Blume–Capel model on the bcc lattice, with J₁, J₂, J₃, J₄, J₅ and D

The infinite bcc lattice consists of the integer points (x, y, z) with all three coordinates even or all odd, with metric R² = x² + y² + z². Each site has a spin S = 0 or ±1, and H = Σ J SᵢSⱼ + Σ D Sᵢ², counting each pair once, with couplings labelled by symmetry class.

class | R² | example | pairs per site
1 | 3 | (0,0,0) to (1,1,1) | 4
2 | 4 | (0,0,0) to (2,0,0) | 3
3 | 8 | (0,0,0) to (2,2,0) | 6
4 | 11 | (0,0,0) to (3,1,1) | 12
5 | 12 | (0,0,0) to (2,2,2) | 4

Bound the ground-state energy per site, E₀, for (J₁, J₂, J₃, J₄, J₅, D) = (3, 1, 1, 1, 1, 13), (5, 3, 1, 1, −1, −3) and (−12, −2, 9, −5, 7, 36).

With spatial averages Q = ⟨S²⟩ and C = ⟨SᵢSⱼ⟩, the energy per site is E = 4J₁C₁ + 3J₂C₂ + 6J₃C₃ + 12J₄C₄ + 4J₅C₅ + DQ. An inequality that holds in every state of a small cluster can be averaged over all the cluster's symmetry images. That makes it a linear constraint on these moments in any configuration, periodic or not. Below, a, b, c, … are the values on a cluster's sites, in order, and brackets give the classes of their pairs. Each step adds a constraint that the last optimum violates, and minimizes E again. The steps were picked from a wider search, with the final certificate known.

For (3, 1, 1, 1, 1, 13), E = 13Q + 12C₁ + 3C₂ + 6C₃ + 12C₄ + 4C₅. Term by term, E ≥ −37 at the moments (Q, C₁, C₂, C₃, C₄, C₅) = (0, −1, −1, −1, −1, −1).
On the pair a (0,0,0), b (1,1,1) [in class 1], a² + b² + 2ab ≥ 0 in all 3² states, so L₁ = Q + C₁ ≥ 0. It was −1 at the last optimum; now linear programming gives E ≥ −25 at (0, 0, −1, −1, −1, −1).
On (0,0,0), (2,2,2) [in class 5], a² + b² + 2ab ≥ 0 in all 3² states, so L₂ = Q + C₅ ≥ 0. It was −1; now E ≥ −24 at (1, −1, −1, −1, −1, −1).
On the tetrahedron a (−1,1,−1), b (0,0,0), c (2,2,0), d (1,1,1), add these lines, whose means follow the arrows:
  2(b² + d²) + a² + c² → 6Q
  4bd + 3(ab + cd) → 10C₁
  3(ad + bc) → 6C₃
  2ac → 2C₄
Over 3⁴ states the least sum is 0, so L₃ = 3Q + 5C₁ + 3C₃ + C₄ ≥ 0. It was −6; now E ≥ −13 at (0, 0, −1, 1/3, −1, 0).
On (0,0,0), (2,0,0) [in class 2], a² + b² + 2ab ≥ 0 in all 3² states, so L₄ = Q + C₂ ≥ 0. It was −1; now E ≥ −12 at (1, −1, −1, 1, −1, −1).
On the tetrahedron a (1,1,−1), b (0,2,0), c (−1,−1,1), d (2,0,2), add:
  2(a² + b²) + c² + d² → 6Q
  4ab → 4C₁
  3(ad + bc) + 2cd → 8C₄
  3(ac + bd) → 6C₅
Over 3⁴ states the least sum is 0, so L₅ = 3Q + 2C₁ + 4C₄ + 3C₅ ≥ 0. It was −6; now E ≥ −26/5 at (0, 4/5, 0, −1, −1, 4/5).
On (0,0,0), (2,2,0) [in class 3], a² + b² + 2ab ≥ 0 in all 3² states, so L₆ = Q + C₃ ≥ 0. It was −1; now E ≥ −24/5 at (1/5, 1/5, −1/5, −1/5, −1, 1).
On the tetrahedron a (3,1,−1), b (0,0,0), c (0,2,0), d (3,1,1), add:
  a² + b² + c² + d² → 4Q
  2(ad + bc) → 4C₂
  2(ab + ac + bd + cd) → 8C₄
Over 3⁴ states the least sum is 0, so L₇ = Q + C₂ + 2C₄ ≥ 0. It was −2; now E ≥ 0 at (0, 0, 0, 0, 0, 0).
The certificate is E = L₂ + 2L₃ + L₅ + 3L₇, in which no term is negative. From above, a search of periodic cells suggests S = 0 everywhere. Per cell SᵢSⱼ sums to 0 over 4, 0 over 3, 0 over 6, 0 over 12 and 0 over 4 pairs, which matches the optimum, so E₀ = 0.
Relative to the ordering energy (a uniformly random configuration’s energy minus this one’s), 26/3, the gap went 427%, 288%, 277%, 150%, 138%, 60%, 55%, 0, and dropping one constraint reopens it to 115% (L₃), 69% (L₅) or 55% (L₇). Dropping just L₂ costs nothing.

For (5, 3, 1, 1, −1, −3), E = −3Q + 20C₁ + 9C₂ + 6C₃ + 12C₄ − 4C₅. With L₁ to L₇, E ≥ −32 at (1, −1, −1, 2/3, 0, 1).
On (0,0,0), (2,2,0), (1,1,1) [ac, bc in class 1; ab in 3], ab + ac + bc ≥ −1 in all 3³ states, so L₈ = 1 + 2C₁ + C₃ ≥ 0. It was −1/3; now E ≥ −30 at (1, −1, −1, 1, 0, 1).
On (0,0,0), (2,2,0), (0,0,2) [ac in 2; ab in 3; bc in 5], −ab + ac − bc ≥ −1 in all 3³ states, so L₉ = 1 + C₂ − C₃ − C₅ ≥ 0. It was −2; now E ≥ −24 at (1, −1, 1, 1, −1, 1).
The certificate is E + 24 = 5L₇ + 10L₈ + 4L₉ + 8(1 − Q) + 2(1 + C₄). Take S = −1 where x ≡ 0 mod 2; otherwise S = +1 (2-site cell). Per cell SᵢSⱼ sums to −8 over 8, 6 over 6, 12 over 12, −24 over 24 and 8 over 8 pairs, which matches the optimum, so E₀ = −24.
Relative to the ordering energy, −2 + 24 = 22, the gap went 36%, 27%, 0, and dropping one constraint reopens it to 32% (L₇), 3.9% (L₈) or 27% (L₉). For general couplings the multipliers are (J₁ − 3J₃ + 2J₅)/2 on L₅, (6J₂ + 9J₃ + 2J₅ − 3J₁)/2 on L₇, (3J₁ + 3J₃ − 2J₅)/2 on L₈, (3J₁ − 9J₃ − 2J₅)/2 on L₉, 3J₂ + 4J₅ − D on (1 − Q) and J₁ − 6J₂ − 3J₃ + 12J₄ − 6J₅ on (1 + C₄). Varying J₅ alone, the proof holds for −1 ≤ J₅ ≤ −2/3.

For (−12, −2, 9, −5, 7, 36), E = 36Q − 48C₁ − 6C₂ + 54C₃ − 60C₄ + 28C₅. With L₁ to L₉, E ≥ −160 at (1, 1, 1, −1, 1, −1).
On (0,0,0), (3,1,1), (1,3,1) [bc in 3; ab, ac in 4], the integer N = b+c−2a has ⟨N⟩ = 0 and ⟨N²⟩ = 6Q + 2C₃ − 8C₄, so N(N−1) ≥ 0 gives L₁₀ = 3Q + C₃ − 4C₄ ≥ 0. It was −2; now E ≥ −130 at (1, 1, 1, −1, 1/2, −1).
On the sites of L₈, (2c−a−b)(2c−a−b−1) ≥ 0 gives L₁₁ = 3Q − 4C₁ + C₃ ≥ 0. It was −2; now E ≥ −106 at (1, 1/2, 1, −1, 1/2, −1).
On (0,0,0), (2,0,0), (0,2,0) [ab, ac in 2; bc in 3], (2a−b−c)(2a−b−c−1) ≥ 0 gives L₁₂ = 3Q − 4C₂ + C₃ ≥ 0. It was −2; now E ≥ −103 at (1, 1/2, 1/2, −1, 1/2, −1).
On a (−1,−1,−1), b (2,0,0), c (0,2,0), d (1,1,1), e (0,0,2), add:
  −(bd + cd + de) → −3C₁
  bc + be + ce → 3C₃
  −(ab + ac + ae) → −3C₄
  ad → C₅
Over 3⁵ states the least sum is −2, so L₁₃ = 2 − 3C₁ + 3C₃ − 3C₄ + C₅ ≥ 0. It was −5; now E ≥ −206/7 at (2/7, 1/7, 1/7, −2/7, 1/7, −2/7).
On the sites of L₁₃, add:
  2(a² + d²) → 4Q
  −2(bd + cd + de) → −6C₁
  bc + be + ce → 3C₃
  −2(ab + ac + ae) → −6C₄
  4ad → 4C₅
Over 3⁵ states the least sum is −1, so L₁₄ = 1 + 4Q − 6C₁ + 3C₃ − 6C₄ + 4C₅ ≥ 0. It was −11/7; now E ≥ −259/11 at (5/11, −1/22, 5/22, −5/11, 5/22, −1/11).
On the centred tetrahedron a (0,0,0), b (2,2,0), c (1,1,1), d (2,0,2), e (0,2,2), add:
  a² + b² + d² + e² → 4Q
  −(ac + bc + cd + ce) → −4C₁
  2(ab + ad + ae + bd + be + de) → 12C₃
Over 3⁵ states the least sum is 0, so L₁₅ = Q − C₁ + 3C₃ ≥ 0. It was −19/22; now E ≥ −3544/161 at (17/23, −52/161, 75/161, −57/161, 75/161, −82/161).
On the cube a (0,0,0), b (2,0,0), c (0,2,0), d (2,2,0), e (0,0,2), f (2,0,2), g (0,2,2), k (2,2,2) [ab, ac, ae, bd, bf, cd, cg, dk, ef, eg, fk, gk in 2; ad, af, ag, bc, be, bk, ce, ck, df, dg, ek, fg in 3; ak, bg, cf, de in 5], N = a−b−c+d−e+f+g−k has ⟨N⟩ = 0 and ⟨N²⟩ = 8Q − 24C₂ + 24C₃ − 8C₅, so N(N−1) ≥ 0 gives L₁₆ = Q − 3C₂ + 3C₃ − C₅ ≥ 0. It was −195/161; now E ≥ −3154/161 at (17/23, −52/161, 10/161, −57/161, 75/161, −82/161).
On the tetrahedron a (0,0,0), b (4,0,0), c (1,−3,1), d (1,1,1) [ad in 1; ac, bd in 4; ab, cd in a further class 6, with R² = 16; bc in a further class 7, with R² = 19], N = a−b−c+d has ⟨N⟩ = 0 and ⟨N²⟩ = 4Q + 2C₁ − 4C₄ − 4C₆ + 2C₇, so N(N−1) ≥ 0 gives 2Q + C₁ − 2C₄ − 2C₆ + C₇ ≥ 0. On a (−1,−1,−1), b (0,0,0), c (2,2,0), d (1,1,1), e (2,0,2), f (0,2,2) [ab, bd, cd, de, df in 1; bc, be, bf, ce, cf, ef in 3; ad in 5; ac, ae, af in 7], N = b+c+e+f−2a−2d has ⟨N⟩ = 0 and ⟨N²⟩ = 12Q − 20C₁ + 12C₃ + 8C₅ − 12C₇, so N(N−1) ≥ 0 gives 3Q − 5C₁ + 3C₃ + 2C₅ − 3C₇ ≥ 0. On a (1,−1,−1), b (0,2,0), c (2,2,0), d (−1,1,1), e (3,1,1), f (0,0,2), g (2,0,2) [bd, ce, df, eg in 1; bc, fg in 2; bf, cg in 3; ab, ac, af, ag, be, cd, dg, ef in 4; ad, ae, bg, cf in 5; de in 6], N = 2a−b−c+d+e−f−g has ⟨N⟩ = 0 and ⟨N²⟩ = 10Q − 8C₁ + 4C₂ + 4C₃ − 24C₄ + 12C₅ + 2C₆, so N(N−1) ≥ 0 gives 5Q − 4C₁ + 2C₂ + 2C₃ − 12C₄ + 6C₅ + C₆ ≥ 0. Adding these three with weights 3, 1 and 6 cancels C₆ and C₇ and leaves L₁₇ = 39Q − 26C₁ + 12C₂ + 15C₃ − 78C₄ + 38C₅ ≥ 0. It was −3708/161; now E ≥ −12 at (1, 0, 1/3, −1/3, 0, −1).
The certificate is E + 12 = (26/157)L₂ + (660/157)L₁₃ + (564/157)L₁₄ + (820/157)L₁₅ + (522/157)L₁₆ + (52/157)L₁₇. Take S = −1 where z ≡ 0, 1 mod 4; otherwise S = +1 (4-site cell). Per cell SᵢSⱼ sums to 0 over 16, 4 over 12, −8 over 24, 0 over 48 and −16 over 16 pairs, which matches the optimum, so E₀ = −12.
Relative to the ordering energy, 24 + 12 = 36, the gap went 411%, 328%, 261%, 253%, 48%, 32%, 28%, 21%, 0, and dropping one constraint reopens it to 18% (L₁₃), 15% (L₁₄), 17% (L₁₅), 10% (L₁₆) or 21% (L₁₇). Dropping just L₂ costs nothing. The simpler choice of S = 0 everywhere has moments (0, 0, 0, 0, 0, 0), so the certificate's nonzero terms are L₁₃ = 2 and L₁₄ = 1, and it lies (660/157)·2 + (564/157)·1 = 12 above the lower bound.

The searches whose results were kept took 0.4 s, with candidate clusters and inequalities already listed.